Checking a proposed bound for the XY model in a field on a triangle

Each site has a spin ½ with Pauli matrices X, Y, Z, and a string is a product of these. A bound on the lowest eigenvalue E₀ is claimed by adding the numbered lines. Is the proof sound, and is the claim true?
  (a) H = −X₁X₂ − X₁X₃ − X₂X₃ − Y₁Y₂ − Y₁Y₃ − Y₂Y₃ − Z₁ − Z₂ − Z₃
    (1) −Z₁ − Y₁Y₃ ≥ −√2, as these anticommute
    (2) −Z₂ − Y₁Y₂ − X₂X₃ ≥ −√3, as these anticommute
    (3) −X₁X₃ − Z₃ − Y₂Y₃ ≥ −√3, as these anticommute
    Claim: E₀ ≥ −√2 − 2√3
  (b) H = −2X₁X₂ − 2X₁X₃ − 2X₂X₃ − 3Y₁Y₂ − 3Y₁Y₃ − 3Y₂Y₃ − 5X₁ − 5X₂ − 5X₃
    (1) −2X₁X₃ − 5X₁ − 5X₃ ≥ −8, as the strings commute, and their product keeps the three terms from all being negative
    (2) −5X₂ − 3Y₁Y₂ ≥ −√34, as these anticommute
    (3) −2X₁X₂ − 3Y₂Y₃ ≥ −√13, as these anticommute
    (4) −2X₂X₃ − 3Y₁Y₃ ≥ −√13, as these anticommute
    Claim: E₀ ≥ −8 − 2√13 − √34
  (c) H = −X₁X₂ − X₁X₃ − X₂X₃ − 2Y₁Y₂ − 2Y₁Y₃ − 2Y₂Y₃ − 2Z₁ − 2Z₂ − 2Z₃
    (1) −2Z₁ − X₁X₂ − 2Y₁Y₃ ≥ −2, as when one string is ±1 the rest have mean 0
    (2) −2Z₂ − 2Y₁Y₂ − X₂X₃ ≥ −3, as these anticommute
    (3) −X₁X₃ − 2Z₃ − 2Y₂Y₃ ≥ −3, as these anticommute
    Claim: E₀ ≥ −8
  (d) H = −2X₁X₂ − 2X₁X₃ − 2X₂X₃ − Y₁Y₂ − Y₁Y₃ − Y₂Y₃ − X₁ − X₂ − X₃
    (1) −X₂ ≥ −1
    (2) −X₁ − 2X₁X₂ − Y₁Y₃ ≥ −√6, as these anticommute
    (3) −Y₁Y₂ − 2X₂X₃ ≥ −√5, as these anticommute
    (4) −X₃ ≥ −1
    (5) −2X₁X₃ − Y₂Y₃ ≥ −√5, as these anticommute
    Claim: E₀ ≥ −2 − 2√5 − √6

Proved bounds are rounded outwards (lower ones down, upper ones up). Percentages come from the rounded numbers as printed.

(a) Line by line:
(1) (−Z₁ − Y₁Y₃)² = 2, so the minimum is −√2.
(2) (−Z₂ − Y₁Y₂ − X₂X₃)² = 3, so the minimum is −√3.
(3) (−X₁X₃ − Z₃ − Y₂Y₃)² = 3, so the minimum is −√3.
The left sides add up to H − (−X₁X₂), not to H. With the missing term bounded by its size, the argument proves only E₀ ≥ −√2 − √3 − √3 − 1 = −1 − √2 − 2√3 ≥ −5.8784, against the claimed −√2 − 2√3 ≈ −4.8783.

For an upper bound, take the state (unnormalized, with Z = 1 on ↑):
  |↑↑↓⟩ + |↑↓↑⟩ + |↓↑↑⟩ on sites 1, 2 and 3, with ⟨Z₁⟩ = ⟨Z₂⟩ = ⟨Z₃⟩ = 1/3, ⟨X₁X₂⟩ = ⟨X₁X₃⟩ = ⟨Y₁Y₂⟩ = ⟨Y₁Y₃⟩ = ⟨X₂X₃⟩ = ⟨Y₂Y₃⟩ = 2/3
This gives ⟨H⟩ = −2/3 − 2/3 − 2/3 − 2/3 − 2/3 − 2/3 − 1/3 − 1/3 − 1/3 = −5. That is below the claimed bound, so the claim is false.

Hence −5.8784 ≤ E₀ ≤ −5, a gap of 18% of the trial energy's depth below the spectrum's mean (at 0). Numerically (uncertified) E₀ ≈ −5.0000, so the lower bound has all of the slack.

(b) Line by line:
(1) (−X₁X₃)(−X₁) = X₃, so when the first two terms are negative the third is negative too. The least value is −12, not −8.
(2) (−5X₂ − 3Y₁Y₂)² = 34, so the minimum is −√34.
(3) (−2X₁X₂ − 3Y₂Y₃)² = 13, so the minimum is −√13.
(4) (−2X₂X₃ − 3Y₁Y₃)² = 13, so the minimum is −√13.
The left sides add up to H. With line (1) corrected, the argument proves only E₀ ≥ −12 − √34 − √13 − √13 = −12 − 2√13 − √34 ≥ −25.0421, against the claimed −8 − 2√13 − √34 ≈ −21.0421.

For an upper bound, take the state:
  |↑↑↑⟩ + 2|↑↑↓⟩ + 2|↑↓↑⟩ + 2|↑↓↓⟩ + 2|↓↑↑⟩ + 2|↓↑↓⟩ + 2|↓↓↑⟩ + |↓↓↓⟩ on sites 1, 2 and 3, with ⟨X₁⟩ = ⟨X₂⟩ = ⟨X₃⟩ = ⟨X₁X₂⟩ = ⟨X₁X₃⟩ = ⟨X₂X₃⟩ = 12/13, ⟨Y₁Y₂⟩ = ⟨Y₁Y₃⟩ = ⟨Y₂Y₃⟩ = 4/13
This gives ⟨H⟩ = −2·(12/13) − 2·(12/13) − 2·(12/13) − 3·(4/13) − 3·(4/13) − 3·(4/13) − 5·(12/13) − 5·(12/13) − 5·(12/13) = −288/13 ≤ −22.1538. That is below the claimed bound, so the claim is false.

Hence −25.0421 ≤ E₀ ≤ −22.1538, a gap of 13% of the trial energy's depth below the spectrum's mean (at 0). Numerically E₀ ≈ −22.1655, so the lower bound has over 99% of the slack.

(c) Line by line:
(1) (−2Z₁ − X₁X₂ − 2Y₁Y₃)² = 9, so the minimum is −3, not −2. It is reached where no one string is ±1.
(2) (−2Z₂ − 2Y₁Y₂ − X₂X₃)² = 9, so the minimum is −3.
(3) (−X₁X₃ − 2Z₃ − 2Y₂Y₃)² = 9, so the minimum is −3.
The left sides add up to H. With line (1) corrected, the argument proves only E₀ ≥ −3 − 3 − 3 = −9, against the claimed −8.

For an upper bound, take the state:
  5|↑↑↓⟩ + 5|↑↓↑⟩ + 5|↓↑↑⟩ − |↓↓↓⟩ on sites 1, 2 and 3, with ⟨Z₁⟩ = ⟨Z₂⟩ = ⟨Z₃⟩ = 6/19, ⟨X₁X₂⟩ = ⟨X₁X₃⟩ = ⟨X₂X₃⟩ = 10/19, ⟨Y₁Y₂⟩ = ⟨Y₁Y₃⟩ = ⟨Y₂Y₃⟩ = 15/19
This gives ⟨H⟩ = −10/19 − 10/19 − 10/19 − 2·(15/19) − 2·(15/19) − 2·(15/19) − 2·(6/19) − 2·(6/19) − 2·(6/19) = −156/19 ≤ −8.2105. That is below the claimed bound, so the claim is false.

Hence −9 ≤ E₀ ≤ −8.2105, a gap of 9.6% of the trial energy's depth below the spectrum's mean (at 0). Numerically E₀ ≈ −8.2111, so the lower bound has over 99% of the slack.

(d) Line by line:
(1) (−X₂)² = 1, so the minimum is −1.
(2) X₁ and X₁X₂ commute, and leave the cross term 2(−X₁)(−2X₁X₂) = 4X₂. The square is 6 + 4X₂, so the minimum is −√10, not −√6.
(3) (−Y₁Y₂ − 2X₂X₃)² = 5, so the minimum is −√5.
(4) (−X₃)² = 1, so the minimum is −1.
(5) (−2X₁X₃ − Y₂Y₃)² = 5, so the minimum is −√5.
The left sides add up to H. With line (2) corrected, the argument proves only E₀ ≥ −1 − √10 − √5 − 1 − √5 = −2 − 2√5 − √10 ≥ −9.6345, against the claimed −2 − 2√5 − √6 ≈ −8.9216.

For an upper bound, take the state:
  2|↑↑↑⟩ + 3|↑↑↓⟩ + 3|↑↓↑⟩ + 3|↑↓↓⟩ + 3|↓↑↑⟩ + 3|↓↑↓⟩ + 3|↓↓↑⟩ + 2|↓↓↓⟩ on sites 1, 2 and 3, with ⟨X₁⟩ = ⟨X₂⟩ = ⟨X₃⟩ = ⟨X₁X₂⟩ = ⟨X₁X₃⟩ = ⟨X₂X₃⟩ = 30/31, ⟨Y₁Y₂⟩ = ⟨Y₁Y₃⟩ = ⟨Y₂Y₃⟩ = 6/31
This gives ⟨H⟩ = −2·(30/31) − 2·(30/31) − 2·(30/31) − 6/31 − 6/31 − 6/31 − 30/31 − 30/31 − 30/31 = −288/31 ≤ −9.2903. That is below the claimed bound, so the claim is false.

Hence −9.6345 ≤ E₀ ≤ −9.2903, a gap of 3.7% of the trial energy's depth below the spectrum's mean (at 0). Numerically E₀ ≈ −9.2915, so the lower bound has over 99% of the slack.